A ladder of bounds on the lowest ¹A′, ³A′ and ³A″ levels of BeHeH⁵⁺ (isosceles triangle with apex angle 90°, R = 2 bohr)

Two electrons move in the continuum around fixed nuclei: Be and He are each a distance R from H, at an angle of 90°, where R = 2. In atomic units Ĥ = h₁ + h₂ + 1/r₁₂, with h = −∇²/2 − 4/r_Be − 1/r_H − 2/r_He. Energies omit the nuclear repulsion, 2/2 + 4/2 + 8/2.8284 ≈ 5.828. The point group is Cs, with Be at (1.03, 0, 0), H at (−0.63, −1.11, 0) and He at (−1.74, 0.55, 0). In each of the sectors ¹A′ (totally symmetric), ³A′ and ³A″ (transforming like z), the levels are E₀ ≤ E₁ ≤ …, with each multiplet counted once. Enclose E₀.

Bounds are rounded outwards (lower ones and ρ down, upper ones up). Percentage gaps come from the printed numbers.

The simplest bound unites the centres. With the hydrogen-like g_A = −∇²/2 − 7/r_A, h = (4/7)g_Be + (1/7)g_H + (2/7)g_He, so dropping the repulsion and filling each g's shells gives at least −49 for singlets (1s²) and −30.625 for triplets (1s 2s). The states of h below −1.39 are counted by the eigenvalues above 1 of its Birman–Schwinger kernel. Expanding that in 1950 Sturmians, with a bound on the rest, shows that eigenvalue number 22 is at most 0.978, so there are only 21: 15×a′ + 6×a″. Gaussian orbitals |i⟩ approximate those, and 6×a′ + a″ more allow for correlation. Bounds on their residuals prove h ≥ Σ eᵢ|i⟩⟨i| − 1.39(1 − P), where P projects on all 28. These are the main ones used below, with their radius about the centre of charge, their mean inverse distance from each kind of centre (which shows where they sit) and their e:

orbital | √⟨r²⟩ | ⟨1/r_Be⟩ | ⟨1/r_H⟩ | ⟨1/r_He⟩ | e
1a′ | 1.11 | 4.01 | 0.50 | 0.35 | −9.233
2a′ | 1.69 | 0.49 | 0.67 | 1.57 | −4.079
3a′ | 1.51 | 0.78 | 0.86 | 0.94 | −3.566
4a′ | 1.53 | 0.98 | 0.51 | 0.46 | −3.204
1a″ | 1.6 | 1.00 | 0.50 | 0.37 | −3.175
5a′ | 2.1 | 1.05 | 0.38 | 0.29 | −2.941
2a″ | 2.1 | 0.51 | 0.53 | 0.57 | −2.289
3a″ | 2.3 | 0.49 | 0.48 | 0.38 | −1.950
4a″ | 3.0 | 0.49 | 0.34 | 0.28 | −1.703

¹A′ has 21·22/2 (a′⊗a′) + 7·8/2 (a″⊗a″) = 259 configurations. ³A′ has 21·20/2 (a′⊗a′) + 7·6/2 (a″⊗a″) = 231 configurations. ³A″ has 21·7 (a′⊗a″) = 147 configurations. Without repulsion a configuration has its bare energy, the sum of its e. A state with an electron outside P is only known to lie above −9.233 − 1.39 = −10.623, a ceiling on every bound from these orbitals. Bazley's projection restores part of the repulsion: by Cauchy–Schwarz, 1/r₁₂ is at least the operator that is (Q r₁₂ Q)⁻¹ on a set Q of configurations and 0 elsewhere, so that replacement lowers every level.

Alone in Q, a configuration is lifted by 1/⟨r₁₂⟩, which is less than its true ⟨1/r₁₂⟩, while the others stay at their bare energies. The lowest few are:

sector | configuration | bare | ⟨r₁₂⟩ | bare + 1/⟨r₁₂⟩ | ⟨1/r₁₂⟩
¹A′ | (1a′)² | −9.233 − 9.233 = −18.466 | 0.5459 | −16.63 | 2.50
¹A′ | 1a′ 2a′ | −9.233 − 4.079 = −13.312 | 2.452 | −12.90 | 0.488
¹A′ | 1a′ 3a′ | −9.233 − 3.566 = −12.799 | 1.850 | −12.26 | 0.781
¹A′ | 1a′ 4a′ | −9.233 − 3.204 = −12.437 | 1.339 | −11.69 | 1.02
³A′ | 1a′ 2a′ | −9.233 − 4.079 = −13.312 | 2.460 | −12.91 | 0.465
³A′ | 1a′ 3a′ | −9.233 − 3.566 = −12.799 | 1.883 | −12.27 | 0.683
³A′ | 1a′ 4a′ | −9.233 − 3.204 = −12.437 | 1.403 | −11.72 | 0.883
³A′ | 1a′ 5a′ | −9.233 − 2.941 = −12.174 | 1.416 | −11.47 | 0.846
³A″ | 1a′ 1a″ | −9.233 − 3.175 = −12.408 | 1.342 | −11.66 | 0.905
³A″ | 1a′ 2a″ | −9.233 − 2.289 = −11.522 | 2.481 | −11.12 | 0.490
³A″ | 1a′ 3a″ | −9.233 − 1.950 = −11.183 | 2.352 | −10.76 | 0.491
³A″ | 1a′ 4a″ | −9.233 − 1.703 = −10.936 | 2.635 | −10.56 | 0.475

With Q made of all configurations of the lowest orbitals (13 s in all), each sector's first two levels are bounded as follows:

orbitals | size of Q in ¹A′ | E₀ ≥ | E₁ ≥ | size of Q in ³A′ | E₀ ≥ | E₁ ≥ | size of Q in ³A″ | E₀ ≥ | E₁ ≥
1 | 1 | −16.635 | −13.312 | 0 | −13.312 | −12.799 | 0 | −12.408 | −11.522
2 | 3 | −16.632 | −12.903 | 1 | −12.906 | −12.799 | 0 | −12.408 | −11.522
3 | 6 | −16.617 | −12.898 | 3 | −12.901 | −12.437 | 0 | −12.408 | −11.522
4 | 10 | −16.612 | −12.895 | 6 | −12.898 | −12.207 | 0 | −12.408 | −11.522
6 | 16 | −16.581 | −12.894 | 10 | −12.898 | −12.204 | 5 | −11.659 | −11.522
9 | 31 | −16.573 | −12.891 | 22 | −12.894 | −12.190 | 14 | −11.652 | −11.183
13 | 61 | −16.564 | −12.890 | 48 | −12.893 | −12.177 | 30 | −11.651 | −11.089
21 | 141 | −16.552 | −12.889 | 120 | −12.893 | −12.173 | 90 | −11.634 | −11.078
24 | 181 | −16.525 | −12.888 | 157 | −12.892 | −12.171 | 119 | −11.611 | −11.064
28 | 259 | −16.340 | −12.886 | 231 | −12.890 | −12.153 | 147 | −11.605 | −11.061

For a normalized ψ of K symmetrized correlated Gaussians, λ = ⟨Ĥ⟩ is an upper bound and r = (Ĥ − λ)ψ is the residual. If λ < ρ ≤ E₁, then (Ĥ − E₀)(Ĥ − ρ) ≥ 0, which gives Temple's E₀ ≥ λ − ‖r‖²/(ρ − λ). Even with half its kinetic energy, h is certified to stay above −19.7. So with T the electrons' kinetic energy and any s > 0, Ĥ + c ≥ (T + s)/2 for c = 39.4 + s/2. Dividing the product by Ĥ + c discounts the residual's short wavelengths, and gives the weighted bound E₀ ≥ λ − μ(ρ + c)/(ρ − λ) for a certified μ ≥ 2⟨r|(T + s)⁻¹|r⟩. Both norms are rounded up far enough to cover the rounding of λ.

¹A′ has ρ = −12.886, s = 10 and c = 44.4:

K | λ | ‖r‖² | μ | Temple's bound | weighted bound | seconds
2 | −15.737 | 119 | 0.710 | −57.5 | −23.586 | 0.05
4 | −15.998 | 74.9 | 0.175 | −40.1 | −17.771 | 0.1
8 | −16.066 | 39.5 | 0.0234 | −28.5 | −16.298 | 0.2
16 | −16.0748 | 13.2 | 0.00204 | −20.22 | −16.0950 | 0.5
32 | −16.07574 | 5.62 | 0.000214 | −17.84 | −16.07786 | 1.0
64 | −16.075822 | 2.04 | 1.59×10⁻⁵ | −16.716 | −16.075980 | 2.8
128 | −16.0758277 | 1.23 | 2.04×10⁻⁶ | −16.462 | −16.0758479 | 8.7

In the last row ρ − λ = 3.1898277, so the weighted bound subtracts 2.04×10⁻⁶·31.514/3.1898277 ≤ 0.0000202.

³A′ has ρ = −12.153, s = 10 and c = 44.4:

K | λ | ‖r‖² | μ | Temple's bound | weighted bound | seconds
4 | −12.667 | 56.3 | 0.249 | −122.3 | −28.289 | 0.09
8 | −12.795 | 35.1 | 0.0735 | −67.5 | −16.487 | 0.2
16 | −12.833 | 20.4 | 0.0199 | −42.9 | −13.777 | 0.5
32 | −12.842 | 9.29 | 0.00324 | −26.4 | −12.994 | 1.1
64 | −12.8443 | 4.11 | 0.000393 | −18.79 | −12.8627 | 2.8
128 | −12.84447 | 2.00 | 4.20×10⁻⁵ | −15.74 | −12.84643 | 8.2
256 | −12.844495 | 0.965 | 5.41×10⁻⁶ | −14.25 | −12.844748 | 30

In the last row ρ − λ = 0.691495, so the weighted bound subtracts 5.41×10⁻⁶·32.247/0.691495 ≤ 0.000253.

³A″ has ρ = −11.061, s = 10 and c = 44.4:

K | λ | ‖r‖² | μ | Temple's bound | weighted bound | seconds
4 | −11.458 | 52.1 | 0.156 | −142.7 | −24.559 | 0.1
8 | −11.533 | 30.3 | 0.0319 | −75.8 | −13.787 | 0.3
16 | −11.555 | 18.0 | 0.00964 | −48.0 | −12.206 | 0.7
32 | −11.559 | 7.30 | 0.00179 | −26.3 | −11.679 | 1.7
64 | −11.5605 | 3.27 | 0.000307 | −18.11 | −11.5810 | 4.3
128 | −11.56062 | 2.03 | 7.44×10⁻⁵ | −15.63 | −11.56559 | 13
256 | −11.56064 | 1.73 | 1.96×10⁻⁵ | −15.03 | −11.56195 | 48

In the last row ρ − λ = 0.49964, so the weighted bound subtracts 1.96×10⁻⁵·33.339/0.49964 ≤ 0.00131.

Here are the lower bounds together. In brackets is each one's gap to the best upper bound, relative to the ionization energy (the ion's ground energy, from a separate trial function, less this level's upper bound: −9.209 + 16.075 = 6.866 for ¹A′, −9.209 + 12.844 = 3.635 for ³A′, −9.209 + 11.560 = 2.351 for ³A″).

method | ¹A′ | ³A′ | ³A″
united centres | −49 (480%) | −30.625 (489%) | −30.625 (811%)
bare | −18.466 (35%) | −13.312 (13%) | −12.408 (36%)
Bazley, one configuration | −16.635 (8.1%) | −12.906 (1.7%) | −11.663 (4.4%)
Bazley, 28 orbitals | −16.340 (3.8%) | −12.890 (1.3%) | −11.605 (1.9%)
Temple | −16.462 (5.6%) | −14.25 (39%) | −15.03 (148%)
weighted | −16.0758479 (0.00029%) | −12.844748 (0.0070%) | −11.56195 (0.056%)
E₀ ∈ | [−16.0758479, −16.0758277] | [−12.844748, −12.844495] | [−11.56195, −11.56064]

³A′ − ¹A′ is in [3.2310797, 3.2313529], and the first row whose bound on ³A′ proves that order is "bare". ³A″ − ¹A′ is in [4.5138777, 4.5152079], and the first row whose bound on ³A″ proves that order is "bare". Adding at least 5.828 for the centres puts ¹A′ above −10.248, at least 3.349 above separated ground-state Be²⁺ + He²⁺ + H⁺ (at most −(4 − 5/16)² ≤ −13.597, by a screened 1s² trial function). Adding at least 5.828 for the centres puts ³A′ above −7.017, at least 2.983 above separated ground-state Be³⁺ + He⁺ + H⁺ (−8 − 2 = −10). The lowest triplet is ³A′, as the same methods give ³A″ ≥ −11.56195. The last trial functions have these means, which are not bounds (Σ runs over the electrons, and equivalent centres are averaged):

state | kinetic energy | r₁₂ | 1/r₁₂ | Σ1/r_Be | Σ1/r_H | Σ1/r_He
¹A′ | 13.636 | 0.620 | 2.188 | 7.368 | 1.006 | 0.710
³A′ | 9.792 | 2.69 | 0.401 | 4.405 | 1.099 | 2.159
³A″ | 9.262 | 1.67 | 0.732 | 4.760 | 1.011 | 0.752